A quantum dot of ten unit cubes in two layers

Layer 1:
· A B ·
C D · ·

Layer 2:
· · E F
G H I J

Layers are stacked along z, with x to the right and y up the page. Bound the lowest eigenvalue λ of the continuum −∇² in the union of A to J, with ψ = 0 on its surface. Then bound the probabilities of some well-occupied cubes.

Bounds, including those on probabilities, are rounded outwards (lower ones down, upper ones up). Gaps and the probabilities' ranges come from the printed bounds.

Enlarging the dot lowers λ, so the enclosing 4×2×2 box gives λ ≥ π²(1/16 + 1/4 + 1/4) ≥ 5.551. The ball of the same volume 10, with a radius just under 1.3366, lies lower too (Faber–Krahn), so λ ≥ π²/1.3366² ≥ 5.524. Along a wall-to-wall chord of length ℓ, the kinetic energy is at least π²/ℓ² per unit probability. Summed over the axis-parallel chords through a point, 1/ℓ² is 1/4 + 1/4 + 1/4 = 3/4 in D and E; 1/16 + 1/4 + 1 = 21/16 in G, H, I and J; 1/4 + 1/4 + 1 = 3/2 in A, B, C and F. So λ ≥ 3π²/4 ≥ 7.402.

A plane section, which costs at least its own lowest level (certified separately), can replace two of the chords. Each cube then pays for its section and for the chord normal to it.

normal | sections and their lower bounds | a cheapest cube | λ ≥
x | ADH, BEI 9.58; CG, FJ 12.33 | H: 9.58 + π²/16 | 10.19
y | CDGHIJ 4.69; ABEF 8.58 | D: 4.69 + π²/4 | 7.15
z | EFGHIJ 4.69; ABCD 8.58 | E: 4.69 + π²/4 | 7.15

The inscribed 2×1×2 box CDGH gives λ ≤ 3π²/2 ≤ 14.81. A better trial state mixes the normalized ground states of four boxes, each extended by zero: u₁ on CDGH (2×1×2, level 14.81), u₂ on EFIJ (2×2×1, level 14.81), u₃ on GHIJ (4×1×1, level 20.36) and u₄ on AD (1×2×1, level 22.21). Where they overlap, (∫uᵢuⱼ, ∫∇uᵢ·∇uⱼ) is (0.360, 4.67) for u₁u₃ and u₂u₃; (0.216, 1.61) for u₁u₄. These are rounded to the safe side, and ψ = 10u₁ + 2u₂ + u₃ + 2u₄ has ∫ψ² ≥ 126.28 and ∫|∇ψ|² ≤ 1825.92, so λ ≤ 14.46.

Hersch's method gives each shared face its own number p, and adds p∫ψ² over that face to the energy on one side and −p∫ψ² on the other, which changes nothing in total. Each cube then separates into intervals with these Robin coefficients at their ends (∞ at walls), and λ is at least the lowest cube's level. The table gives each interval's two coefficients and its ground state, with rounded constants and coordinates measured within the cube, and adds up the exact levels, each rounded down.

cube | x ends: ground state | y | z | level ≥
A | (∞, 0): sin(πx/2) | (−1.1, ∞): sinh(0.553(1−y)) | (∞, ∞): sin(πz) | 2.46 − 0.31 + 9.86 = 12.01
B | (0, ∞): cos(πx/2) | (∞, ∞): sin(πy) | (∞, −1.1): sinh(0.553z) | 2.46 + 9.86 − 0.31 = 12.01
C | (∞, −1.4): sinh(1.14x) | (∞, ∞): sin(πy) | (∞, 0.6): sin(1.88z) | −1.31 + 9.86 + 3.53 = 12.08
D | (1.4, ∞): sin(2.15(1−x)) | (∞, 1.1): sin(2.06y) | (∞, 0.4): sin(1.79z) | 4.61 + 4.24 + 3.20 = 12.05
E | (∞, 1.4): sin(2.15x) | (0.4, ∞): sin(1.79(1−y)) | (1.1, ∞): sin(2.06(1−z)) | 4.61 + 3.20 + 4.24 = 12.05
F | (−1.4, ∞): sinh(1.14(1−x)) | (0.6, ∞): sin(1.88(1−y)) | (∞, ∞): sin(πz) | −1.31 + 3.53 + 9.86 = 12.08
G | (∞, −0.6): sin(1.05x) | (∞, ∞): sin(πy) | (−0.6, ∞): sin(1.05(1−z)) | 1.10 + 9.86 + 1.10 = 12.06
H | (0.6, 0): cos(0.705(1−x)) | (∞, ∞): sin(πy) | (−0.4, ∞): sin(1.26(1−z)) | 0.49 + 9.86 + 1.59 = 11.94
I | (0, 0.6): cos(0.705x) | (∞, −0.4): sin(1.26y) | (∞, ∞): sin(πz) | 0.49 + 1.59 + 9.86 = 11.94
J | (−0.6, ∞): sin(1.05(1−x)) | (∞, −0.6): sin(1.05y) | (∞, ∞): sin(πz) | 1.10 + 1.10 + 9.86 = 12.06

Hence λ ≥ 11.94, set by H and I, which beats the planes' 10.19. Subdividing tightens this. Each row below uses the optimal p on its grid for the lower bound, and Rayleigh–Ritz with piecewise triquadratic functions for the upper one. Graded parts grow as 1:3:5 from both ends.

parts per side | numbers p | functions | lower | upper | gap/upper | time
1 | 12 | 24 | 12.04 | 13.94 | 14% | 9 ms
2 equal | 168 | 384 | 12.75 | 13.73 | 7.1% | 30 ms
4 equal | 1632 | 4032 | 13.22 | 13.62 | 2.9% | 0.3 s
4 graded | 1632 | 4032 | 13.32 | 13.60 | 2.1% | 0.4 s
6 graded | 5832 | 14784 | 13.44 | 13.59 | 1.1% | 3.1 s

Add a potential ±v where the ground state has probability P. As a trial state it gives λ(±v) ≤ λ ± vP, so with λ ≤ 13.59, Hersch's lower bounds on λ(+v) and λ(−v) confine P.

place | v | λ(+v) ≥ | λ(−v) ≥ | proved range of P | best trial state
D | 2 | 13.49 | 12.71 | at most 44.0% | 17.2%
H | 5 | 13.59 | 11.75 | at most 36.8% | 14.9%
C | 5 | 13.47 | 12.28 | at most 26.2% | 8.3%